Contact wells on a network of wires

(a) A network has the vertices A, B, C, D, wires of lengths AB = 2, BC = 1, AD = 2 and BD = 1, and two infinite leads at A, two infinite leads at B, one infinite lead at C and two infinite leads at D. A continuous ψ on it has the energy ∫ψ′² − Σgᵢψ(i)², with g = (3/2, 3/2, 1/2, 1) at the vertices. Enclose the lowest energy E₀.
(b) As in (a), with g = (2, 3/2, 1/2, 1).
(c) As in (a), with g = (3, 3/2, 1/2, 1).

Bounds are rounded outwards (lower ones down, upper ones up). Gaps and percentages come from the rounded numbers as printed.

(a) At fixed values v on the wells, the least ∫(ψ′² + κ²ψ²) is κv·Mv. A stretch of length L adds coth κL to M's diagonal at both ends and −1/sinh κL between them, and a half-line adds 1. So E₀ ≥ −κ² exactly when κM − diag g ≥ 0, and as no off-diagonal entry is positive it is enough that κ(Mv)ᵢ ≥ gᵢvᵢ for one positive v. Rational e^κ makes M rational.

κ = ln 2 gives (coth, 1/sinh) = (5/3, 4/3) for L = 1 and (17/15, 8/15) for L = 2. With v = (1, 1, 1, 1),
  (16/5) ln 2 ≥ 3/2, as (Mv)₁ = 64/15 − 8/15 − 8/15 = 16/5
  (49/15) ln 2 ≥ 3/2, as (Mv)₂ = −8/15 + 97/15 − 4/3 − 4/3 = 49/15
  (4/3) ln 2 ≥ 1/2, as (Mv)₃ = −4/3 + 8/3 = 4/3
  (44/15) ln 2 ≥ 1, as (Mv)₄ = −8/15 − 4/3 + 24/5 = 44/15
so E₀ ≥ −ln²2 > −0.4805.

κ = ln(5/3) gives (coth, 1/sinh) = (17/8, 15/8) for L = 1 and (353/272, 225/272) for L = 2. With v = (1, 1, 1, 1),
  (50/17) ln(5/3) ≥ 3/2, as (Mv)₁ = 625/136 − 225/272 − 225/272 = 50/17
  (101/34) ln(5/3) ≥ 3/2, as (Mv)₂ = −225/272 + 2053/272 − 15/8 − 15/8 = 101/34
  (5/4) ln(5/3) ≥ 1/2, as (Mv)₃ = −15/8 + 25/8 = 5/4
  (185/68) ln(5/3) ≥ 1, as (Mv)₄ = −225/272 − 15/8 + 1475/272 = 185/68
so E₀ ≥ −ln²(5/3) > −0.2610.

κ = ln(8/5) gives (coth, 1/sinh) = (89/39, 80/39) for L = 1 and (4721/3471, 3200/3471) for L = 2. Then v = (8, 7, 7, 6) has Mv = (29824/1157, 74375/3471, 112/13, 42064/3471), and κv·Mv = (238592/1157 + 520625/3471 + 784/13 + 84128/1157) ln(8/5) < 96 + 147/2 + 49/2 + 36 = Σgv². So E₀ ≤ −ln²(8/5) < −0.2209.

So −0.2610 ≤ E₀ ≤ −0.2209, a gap of 18% of |E₀|. Numerically (uncertified) E₀ ≈ −0.22155. On the same scale the lower bounds −0.4805 and −0.2610 miss it by 117% and 18%, and the upper by 0.29%.

(b) κ = ln(7/4) gives (coth, 1/sinh) = (65/33, 56/33) for L = 1 and (2657/2145, 1568/2145) for L = 2. With v = (10, 6, 5, 6),
  (77224/2145) ln(7/4) ≥ 20, as (Mv)₁ = 19208/429 − 3136/715 − 3136/715 = 77224/2145
  (36662/2145) ln(7/4) ≥ 9, as (Mv)₂ = −3136/429 + 30794/715 − 280/33 − 112/11 = 36662/2145
  (14/3) ln(7/4) ≥ 5/2, as (Mv)₃ = −112/11 + 490/33 = 14/3
  (29512/2145) ln(7/4) ≥ 6, as (Mv)₄ = −3136/429 − 112/11 + 22344/715 = 29512/2145
so E₀ ≥ −ln²(7/4) > −0.314.

κ = ln(5/3) gives (coth, 1/sinh) = (17/8, 15/8) for L = 1 and (353/272, 225/272) for L = 2. Then v = (2, 1, 1, 1) has Mv = (1025/136, 583/272, 5/4, 515/272), and κv·Mv = (1025/68 + 583/272 + 5/4 + 515/272) ln(5/3) < 8 + 3/2 + 1/2 + 1 = Σgv². So E₀ ≤ −ln²(5/3) < −0.260.

So −0.314 ≤ E₀ ≤ −0.260, a gap of 19% of |E₀|. Numerically (uncertified) E₀ ≈ −0.2898. On the same scale the lower bound misses it by 8.4%, and the upper by 10%.

(c) κ = ln(11/5) gives (coth, 1/sinh) = (73/48, 55/48) for L = 1 and (7633/7008, 3025/7008) for L = 2. With v = (3, 1, 1, 1),
  (20449/1752) ln(11/5) ≥ 9, as (Mv)₁ = 14641/1168 − 3025/7008 − 3025/7008 = 20449/1752
  (8915/3504) ln(11/5) ≥ 3/2, as (Mv)₂ = −3025/2336 + 42965/7008 − 55/48 − 55/48 = 8915/3504
  (11/8) ln(11/5) ≥ 1/2, as (Mv)₃ = −55/48 + 121/48 = 11/8
  (7601/3504) ln(11/5) ≥ 1, as (Mv)₄ = −3025/2336 − 55/48 + 10769/2336 = 7601/3504
so E₀ ≥ −ln²(11/5) > −0.622.

κ = ln 2 gives (coth, 1/sinh) = (5/3, 4/3) for L = 1 and (17/15, 8/15) for L = 2. Then v = (1, 0, 0, 0) has Mv = (64/15, −8/15, 0, −8/15), and κv·Mv = (64/15) ln 2 < 3 = Σgv². So E₀ ≤ −ln²2 < −0.480.

So −0.622 ≤ E₀ ≤ −0.480, a gap of 25% of |E₀|. Numerically (uncertified) E₀ ≈ −0.5602. On the same scale the lower bound misses it by 11%, and the upper by 14%.